A spin-5 Bose gas with collision energies 0, 5, 5, 7, 8, 9: bounds for all particle numbers

N bosons of spin f = 5 share one spatial mode, so each has 11 states. With n_F the number of pairs of total spin F = 0, 2, 4, 6, 8, 10,
H = 5 n₂ + 5 n₄ + 7 n₆ + 8 n₈ + 9 n₁₀.
Bound the ground-state energy E_N for every N, and the energy per pair e = lim 2E_N/N².

Bounds are rounded outwards (lower ones down, upper ones up), and the certificate's constant and x_F terms down. Gaps and percentages come from the printed numbers, and pair fractions are rounded to sum to 1.

The energy per pair is linear in the fractions x_F of pairs with each F, and any condensate bounds it from above. In one Zeeman state the x_F are squared Clebsch–Gordan coefficients, and the energies are about 9 for |5⟩, 8.526 for |4⟩, 8.089 for |3⟩, 7.458 for |2⟩, 7.256 for |1⟩ and 6.747 for |0⟩. The lowest has x = (1/11, 50/429, 18/143, 80/561, 490/2717, 15876/46189). Among all superpositions of two Zeeman states, the following have the two lowest interior minima. The state √p |5⟩ + √(1 − p) |−5⟩ has 9 p² + 9 (1 − p)² + (385834/46189) p(1 − p), which is 304309/46189 ≤ 6.58835 at p = 1/2. The state √p |1⟩ + √(1 − p) |−1⟩ has at most 7.256295 p² + 7.256295 (1 − p)² + 12.190150 p(1 − p), which is at most 6.67569 at p = 1/2. A search over all 11 amplitudes finds nothing below the best of these, so e ≤ 6.58835, with x ≈ (0.091, 0.262, 0.126, 0.020, 0.001, 0.500).

For k = 1, …, 10, the rank-k multipole's square, N + 2 Σ R_k(F) n_F with the 6j symbol R_k(F) = 11{5 5 F; 5 5 k}, isn't negative. So G_k = Σ R_k(F) x_F ≥ −1/(N − 1), which tends to 0. Minimizing over the x_F under such conditions bounds e from below. Start from e ≥ 0 at x₀ = 1, and each time impose the violated one that gains most. Only the closest runners-up are named, and bounds come from the unrounded minima.
1. G₁ = (−30 x₀ − 27 x₂ − 20 x₄ − 9 x₆ + 6 x₈ + 25 x₁₀)/30 is −1 there. Imposing G₁ ≥ 0 gives e ≥ 4.90909, at x₀ = 5/11 and x₁₀ = 6/11. In its place, G₅ (which was −1.0) would give 3.97959, G₃ (which was −1.0) would give 3.86138 and G₉ (which was −1.0) would give 3.42105.
2. G₇ = (−6630 x₀ + 3366 x₂ − 2720 x₄ + 2439 x₆ + 1089 x₈ + 25 x₁₀)/6630 is −0.452 there. Imposing G₇ ≥ 0 gives e ≥ 6.31335, at x₀ ≈ 0.160, x₂ ≈ 0.311 and x₁₀ ≈ 0.529. In its place, G₅ (which was −0.42) would give 6.13014, G₉ (which was −0.45) would give 6.10374 and G₃ (which was −0.27) would give 5.78656.
3. G₉ = (−16796 x₀ + 1938 x₂ + 7752 x₄ + 2109 x₆ + 134 x₈ + x₁₀)/16796 is −0.124 there. Imposing G₉ ≥ 0 gives e ≥ 6.57869, at x₀ ≈ 0.0902, x₂ ≈ 0.2760, x₄ ≈ 0.1264 and x₁₀ ≈ 0.5074. In its place, G₅ (which was −0.086) would give 6.44337.
4. G₃ = (−2730 x₀ − 1232 x₂ + 805 x₄ + 1036 x₆ − 924 x₈ + 900 x₁₀)/2730 is −0.0102 there. Imposing G₃ ≥ 0 gives e ≥ 6.58753, at x₀ ≈ 0.091, x₂ ≈ 0.263, x₄ ≈ 0.126, x₆ ≈ 0.019 and x₁₀ ≈ 0.501. In its place, G₈ (which was −0.013) would give 6.58753.
All 10 now hold. As Σ x_F = 1,
5 x₂ + 5 x₄ + 7 x₆ + 8 x₈ + 9 x₁₀ ≥ 6.587523 + 2.54427 G₁ + 1.85054 G₇ + 1.32766 G₉ + 0.865053 G₃ + 0.88186 x₈,
so for every N, 6.587523 N(N − 1) − 6.587523 N ≤ 2E_N ≤ (304309/46189) N(N − 1). This certificate is rounded. The unrounded one, which isn't printed, proves the stronger 6.58753.

Unrounded, the best condensate has, for k ≤ 8, G₁ = 0, G₂ ≈ 0.58, G₃ = 0, G₄ ≈ 0.15, G₅ = 0, G₆ ≈ 0.017, G₇ = 0, G₈ ≈ 0.00060. With its energy rounded up to 6.58835, the excess of 0.000827 over 6.587523 comes from the certificate's terms (multiplier times value in the unrounded state), led by 0.88186·0.000920 for x₈ (98%). The other 2% is rounding.

Any q of the bosons have at least the q-particle ground energy, so that energy per pair also bounds e. It can be taken for the plain H, or after subtracting the best multiples of the G_k.
q | levels | e ≥, plain | e ≥, with G_k | gap | time
2 | 6 | 0.00000 | 6.58753 | 0.11% | 1 ms
3 | 18 | 4.51751 | 6.58753 | 0.11% | 0.2 s
4 | 55 | 4.51751 | 6.58757 | 0.10% | 0.6 s
6 | 338 | 5.41522 | 6.58795 | 0.052% | 2 s
Gaps are shares of 81/11 − 6.58835, the gain over the mean pair energy. So 6.58795 ≤ e ≤ 6.58835, with the lower bound from the row q = 6, whose own certificate isn't printed. With the energy capped at that upper bound, the linear program proves that the optimal condensate has 0.090 ≤ x₀ and a spin per boson, √(30 G₁), of at most 0.10.

At finite N, the bounds on E_N are:
N | ≥ (same certificate) | ≥ (linear program at this N) | ≤ (diagonalization) | ≤ (condensate)
5 | 49.4 | 49.4 | 54.2 | 65.9
6 | 79.0 | 79.0 | 81.3 | 98.9
8 | 158.1 | 158.1 | 162.3 | 184.5
9 | 207.5 | 207.5 | 215.9 | 237.2
12 | 395.2 | 395.2 | 404.2 | 434.9